Cutting a nine-site piece of the triangular lattice into fragments: lower bounds in the Hubbard model

The sites, with one orbital each, lie on a triangular grid:

 1       2   3
   4   5       6
     7   8   9

The 11 nearest-neighbour bonds are 2–3, 4–5, 7–8–9, 1–4, 2–5, 3–6, 4–7, 5–7, 5–8 and 6–9. The Hamiltonian is H = −t Σ hᵢⱼ + U Σ nᵢ↑nᵢ↓, where hᵢⱼ = Σσ (c†ᵢσ cⱼσ + h.c.) hops along a bond. Here t = 1 and U = 8, so energies are in units of t.

We bound E₀, the lowest energy of this finite lattice model with eight electrons, using interacting pieces of at most six sites.

Bounds are rounded outwards (lower ones down, upper ones up). Gaps and percentages come from the printed numbers.

From above, the best determinant found, which breaks spin symmetry with |n↑ − n↓| up to 0.97, gives −4.035 and a Lanczos vector of spin 0 over 15,876 determinants gives E₀ ≤ −5.463, with a hopping energy of −7.88. For a lower bound, put xᵢ = nᵢ − 1 and qᵢ = xᵢ²/2. Since Σxᵢ = −1, the on-site terms equal 8Σqᵢ − 4, and any multiple μ(Σxᵢ + 1) can be subtracted. If H is cut into pieces, E₀ is at least the sum of their lowest eigenvalues, each taken over all electron numbers N and spins S (Anderson's bound).

Start with the bonds. Each term is shared equally among those of the 11 pieces that contain it. Here μ = −3.6, which leaves a constant of −0.4. Like pieces share a row.

piece | how many | N, S | energy ≥
−h₁₄ + 8q₁ + (8/3)q₄ + 3.6x₁ + 1.2x₄ | 1 | 2, 0 | −0.775
−h₂₃ + 4(q₂ + q₃) + 1.8(x₂ + x₃) | 3 | 2, 0 | −0.829
−h₂₅ + 4q₂ + 2q₅ + 1.8x₂ + 0.9x₅ | 1 | 2, 0 | −1.042
−h₄₅ + (8/3)q₄ + 2q₅ + 1.2x₄ + 0.9x₅ | 3 | 2, 0 | −1.156
−h₄₇ + (8/3)(q₄ + q₇) + 1.2(x₄ + x₇) | 2 | 2, 0 | −1.071
−h₈₉ + (8/3)q₈ + 4q₉ + 1.2x₈ + 1.8x₉ | 1 | 2, 0 | −0.953

So E₀ ≥ −0.4 − 0.775 − 3×0.829 − 1.042 − 3×1.156 − 2×1.071 − 0.953 = −11.267. The pieces' ground states disagree: ⟨q₄⟩ is 0.074 in {1, 4} but 0.126 in {4, 5} (the trial state has 0.086). Moving a little of a term to the piece where it contributes the higher energy raises the sum.

The next table tunes the shares, then adds a free-electron piece that spans the whole graph (its minimum is −Σ|one-electron levels|), and then lets overlapping pieces trade terms Sᵢ·Sⱼ, xᵢxⱼ and longer hops that cancel in the sum. Each entry has its own tuned μ. A piece that lies inside a larger one is dropped.

pieces | how many | sites in each | equal | tuned | free piece | trades | gap/hopping energy | seconds
bonds | 11 | 2 | −11.209 | −11.134 | −9.141 | −9.141 | 47% | 0.9
stars (a site and its neighbours) | 7 | 3–5 | −6.930 | −6.253 | −6.253 | −6.208 | 9.5% | 1.8
connected triples | 15 | 3 | −8.307 | −7.354 | −7.298 | −7.095 | 21% | 2.4
connected sets of four | 20 | 4 | −7.780 | −6.278 | −6.277 | −6.190 | 9.2% | 15
bonds with all their neighbours | 7 | 4–6 | −6.750 | −5.928 | −5.928 | −5.817 | 4.5% | 16

For the bonds with all their neighbours, the three steps remove 64%, 0% and 9% of the equal shares' gap.

Here is a whole certificate on the bonds with all their neighbours, with the shares from the column “tuned” rounded. Here μ = −2.04, which leaves a constant of −1.96. A piece's slack is its mean in the trial state less its bound.

piece | copies | N, S | energy ≥ | slack
−h₁₄ − 0.46h₂₅ − 0.76h₄₅ − 0.78h₄₇ − 0.57h₅₇ − 0.4h₅₈ − 0.36h₇₈ + 8q₁ + 1.4q₂ + 7.18q₄ + 4.41q₅ + 4.49q₇ + 1.47q₈ + 2.04x₁ + 0.14x₂ + 1.94x₄ + 1.08x₅ + 1.14x₇ + 0.21x₈ | 1 | 6, 0 | −1.427 | 0.096
−0.04(h₂₃ + h₄₅) − 0.1h₂₅ − 0.03(h₄₇ + h₇₈) − 0.06h₅₇ − 0.05h₅₈ + 0.7q₂ + 0.11q₃ + 0.13q₄ + 0.51q₅ + 0.33q₇ + 0.19q₈ + 0.11x₂ + 0.01x₄ + 0.15x₅ + 0.07x₇ + 0.02x₈ | 1 | 6, 0 | −0.115 | 0.018
−0.4h₂₃ − 0.18(h₂₅ + h₃₆) + 2.71q₂ + 2.47q₃ + 0.31q₅ + 0.44q₆ + 0.7x₂ + 0.55x₃ + 0.15(x₅ + x₆) | 1 | 3, 1/2 | −0.322 | 0.052
−0.56h₂₃ − 0.66h₃₆ − 0.35h₆₉ + 2.42q₂ + 5.04q₃ + 4.22q₆ + 1.19q₉ + 1.02x₂ + 1.35x₃ + 1.11x₆ + 0.5x₉ | 1 | 4, 0 | −0.650 | 0.067
−0.26h₂₅ − 0.2h₄₅ − 0.19h₄₇ − 0.32h₅₇ − 0.44h₅₈ − 0.45h₇₈ − 0.31h₈₉ + 0.77q₂ + 0.69q₄ + 2.5q₅ + 2.59q₇ + 3.67q₈ + 0.94q₉ + 0.07x₂ + 0.09x₄ + 0.62x₅ + 0.66x₇ + 0.9x₈ + 0.22x₉ | 1 | 5, 1/2 | −0.734 | 0.106
−0.16h₃₆ − 0.43h₆₉ − 0.3h₈₉ + 0.38q₃ + 2.6q₆ + 0.77q₈ + 3.15q₉ + 0.14x₃ + 0.62x₆ + 0.35x₈ + 0.76x₉ | 1 | 4, 0 | −0.375 | 0.068
−0.05h₅₇ − 0.11h₅₈ − 0.22h₆₉ − 0.16h₇₈ − 0.39h₈₉ + 0.27q₅ + 0.74q₆ + 0.59q₇ + 1.9q₈ + 2.72q₉ + 0.04x₅ + 0.16x₆ + 0.17x₇ + 0.56(x₈ + x₉) | 1 | 4, 0 | −0.362 | 0.075

So E₀ ≥ −1.96 − 1.427 − 0.115 − 0.322 − 0.650 − 0.734 − 0.375 − 0.362 = −5.945. The slacks add up to 0.482, which is this certificate's gap, and 22% of that lies in the piece on {2, 4, 5, 7, 8, 9}. The best entry in the table of all the cuts gives −5.817 ≤ E₀ ≤ −5.463.